Two-sided Dirac bounds for an inner electron in a screened Cn atom

In the continuum in three dimensions (ħ = c = 1, unit mass), the radial Dirac equations are G′ + κG/r = (1 + E − V)F and F′ − κF/r = (1 − E + V)G, with V = −0.818/(r(1 + 0.024r)²). This is a rounded one-electron model for Z = 112, with mc² taken as 511 keV. The less singular solution is taken at r = 0. Bound the lowest level above −1 for κ = −3 (3d5/2), κ = 2 (3d3/2) and κ = −4 (4f7/2). Errors are relative to the binding energy 1 − E.

Bounds are rounded outwards (lower ones down, upper ones up). Errors come from the printed numbers.

Eliminating F shows that Q = ∫[(G′ + κG/r)²/(1 + E − V) + (1 − E + V)G²] dr vanishes on an eigenfunction. Its denominator is positive for E > −1, as V ≤ 0. Completing the square with any guess y(r) for −F/G gives Q ≥ ∫(1 + y²)(L − E)G² dr, where L = V + (1 − y² + y′ − 2κy/r)/(1 + y²). So E ≥ inf L. Since Q falls as E rises, any G with Q < 0 at a trial energy under 1 puts a level below it (Talman's minimax). Averages are taken in G². From a simple start, and with coefficients from convex optimization, each step adds the term that does best and can be rounded and proved in interval arithmetic, with near ties going to the shorter formula. A few of the others, picked by rank, are compared with it, using unrounded and uncertified optima. The tables give L at a few radii, the lower bound's error, and the time to round and prove it. Errors are measured from the middle of a validated node count's interval.

Take κ = −3 (3d5/2). As V ≥ −0.818/r, E ≥ √(1 − (0.818/3)²) ≥ 0.9621 (233%).
1. With y = 0.14, L = V + (0.9804 + 0.84/r)/1.0196 ≥ 0.9615, tightest at r = ∞.
2. Adding r/(50 + r) removes 99.7% of the error. That gain would be 99.6% as large with e^(−0.02r) and 67% with r/√(0.25 + r²). With y = 0.139 − 0.09r/(50 + r), y′ + 6y/r = 0.834/r − 0.18(175 + 3r)/(50 + r)² and L ≥ 0.988524, tightest at r ≈ 13.
3. Adding e^(−0.02r) removes 98% of the error. That gain would be 99.5% as large with r e^(−0.05r) and 80% with r/(0.5 + r). With y = 0.197 − 0.153508r/(50 + r) − 0.0580338e^(−0.02r), y′ + 6y/r = 1.182/r − 0.307016(175 + 3r)/(50 + r)² + 0.001160676(r − 300)e^(−0.02r)/r and L ≥ 0.9886137, tightest at r ≈ 12 and 28.
4. Adding r/(400 + r²) removes 86% of the error. That gain would be 97% as large with r e^(−0.2r) and 86% with r/√(400 + r²). With y = 0.204 − 0.162695r/(50 + r) − 0.065027e^(−0.02r) + 0.01235r/(400 + r²), y′ + 6y/r = 1.224/r − 0.32539(175 + 3r)/(50 + r)² + 0.00130054(r − 300)e^(−0.02r)/r + 0.06175(560 + r²)/(400 + r²)² and L ≥ 0.98861492, tightest at r ≈ 13 and 29.
A node count gives 0.988615111 < E < 0.988615112.
step | L(5) | L(8.8) | L(14) | L(21) | L(30) | error | time
1 | 0.9959 | 0.9918 | 0.9877 | 0.9836 | 0.9798 | 238% | 20 ms
2 | 0.988806 | 0.988590 | 0.988527 | 0.988663 | 0.988995 | 0.80% | 90 ms
3 | 0.9886258 | 0.9886152 | 0.9886140 | 0.9886146 | 0.9886141 | 0.012% | 0.3 s
4 | 0.98861495 | 0.98861510 | 0.98861494 | 0.98861529 | 0.98861497 | 0.0017% | 0.5 s
G = r³ e^(−0.24r) has ⟨V⟩ ≈ −0.03969674 and ⟨0.24²/(1.988705 − V)⟩ ≈ 0.02840133, whose sum is below −0.011295, so E ≤ 0.988705 (0.79%). G = r^2.66 e^(−0.215r) has ⟨V⟩ ≈ −0.04039880 and ⟨(0.34/r + 0.215)²/(1.988626 − V)⟩ ≈ 0.02902391, whose sum is below −0.011374, so E ≤ 0.988626 (0.096%). The Schrödinger equation gives about 0.989038, rest mass included, which these bounds exclude even without the node count.

Take κ = 2 (3d3/2).
1. With y = −1.1 + 1.113r/√(25 + r²), y′ − 4y/r = 4.4/r − 1.113(75 + 4r²)/(25 + r²)^(3/2) and L ≥ 0.9849, tightest at r ≈ 13.
2. Adding r e^(−0.5r) removes 84% of the error. That gain would be 94% as large with r/(0.5 + r). With y = −1.57 + 1.6092r/√(25 + r²) + 0.277r e^(−0.5r), y′ − 4y/r = 6.28/r − 1.6092(75 + 4r²)/(25 + r²)^(3/2) − 0.1385(6 + r)e^(−0.5r) and L ≥ 0.98718, tightest at r ≈ 8.4 and 17.
3. Adding 1/(0.5 + r) removes 68% of the error. That gain would be 63% as large with r/(0.25 + r²). With y = −0.58 + 0.659r/√(25 + r²) + 0.0912r e^(−0.5r) − 35/(26(0.5 + r)), y′ − 4y/r = 2.32/r − 0.659(75 + 4r²)/(25 + r²)^(3/2) − 0.0456(6 + r)e^(−0.5r) + 70(2 + 5r)/(13r(1 + 2r)²) and L ≥ 0.98748, tightest at r ≈ 8.7 and 16.
A node count gives 0.98762184 < E < 0.98762185.
step | L(4) | L(8.1) | L(13) | L(20) | L(30) | error | time
1 | 0.9871 | 0.9888 | 0.9850 | 0.9877 | 0.9920 | 22% | 0.1 s
2 | 0.98883 | 0.98720 | 0.98738 | 0.98738 | 0.98931 | 3.6% | 0.2 s
3 | 0.98755 | 0.98749 | 0.98752 | 0.98755 | 0.98802 | 1.1% | 0.4 s
G = r³ e^(−0.26r) has ⟨V⟩ ≈ −0.0444463 and ⟨(5/r − 0.26)²/(1.98781 − V)⟩ ≈ 0.0322553, whose sum is below −0.01219, so E ≤ 0.98781 (1.5%). G = r^2.49 e^(−0.215r) has ⟨V⟩ ≈ −0.044401505 and ⟨(4.49/r − 0.215)²/(1.9876266 − V)⟩ ≈ 0.032028036, whose sum is below −0.0123734, so E ≤ 0.9876266 (0.038%).

Take κ = −4 (4f7/2). As V ≥ −0.818/r, E ≥ √(1 − (0.818/4)²) ≥ 0.9788 (1890%).
1. With y = 0.1034 − 0.099r/(50 + r), y′ + 8y/r = 0.8272/r − 0.198(225 + 4r)/(50 + r)² and L ≥ 0.998858, tightest at r ≈ 33.
2. Adding r/(20 + r) removes 95% of the error. That gain would be 99% as large with r/√(400 + r²). With y = 0.1055 − 0.062r/(50 + r) − 0.02708r/(20 + r), y′ + 8y/r = 0.844/r − 0.124(225 + 4r)/(50 + r)² − 0.10832(45 + 2r)/(20 + r)² and L ≥ 0.9989321, tightest at r ≈ 45.
3. Adding e^(−0.01r) removes 95% of the error. That gain would be 95% as large with r/(2500 + r²). With y = 0.1213 − 0.0947r/(50 + r) − 0.011262r/(20 + r) − 0.0176038e^(−0.01r), y′ + 8y/r = 0.9704/r − 0.1894(225 + 4r)/(50 + r)² − 0.045048(45 + 2r)/(20 + r)² + 0.000176038(r − 800)e^(−0.01r)/r and L ≥ 0.99893613, tightest at r ≈ 16 and 38.
A node count gives 0.998936329 < E < 0.998936330.
step | L(10) | L(22) | L(35) | L(53) | L(90) | error | time
1 | 0.999444 | 0.998939 | 0.998859 | 0.998953 | 0.999210 | 7.4% | 80 ms
2 | 0.9990216 | 0.9989336 | 0.9989337 | 0.9989337 | 0.9989704 | 0.40% | 0.2 s
3 | 0.99894208 | 0.99893638 | 0.99893615 | 0.99893629 | 0.99893623 | 0.019% | 0.4 s
G = r⁴ e^(−0.13r) has ⟨V⟩ ≈ −0.0093737 and ⟨0.13²/(1.99905 − V)⟩ ≈ 0.0084147, whose sum is below −0.00095, so E ≤ 0.99905 (11%). G = r^2.95 e^(−0.0935r) has ⟨V⟩ ≈ −0.00915739 and ⟨(1.05/r + 0.0935)²/(1.998951 − V)⟩ ≈ 0.00810814, whose sum is below −0.001049, so E ≤ 0.998951 (1.4%).

Without the node counts, the best bounds above put E(2) − E(−3) between −0.586 and −0.505 keV, which fixes the sign of this spin–orbit splitting, and E(−4) − E(2) between 5.779 and 5.862 keV.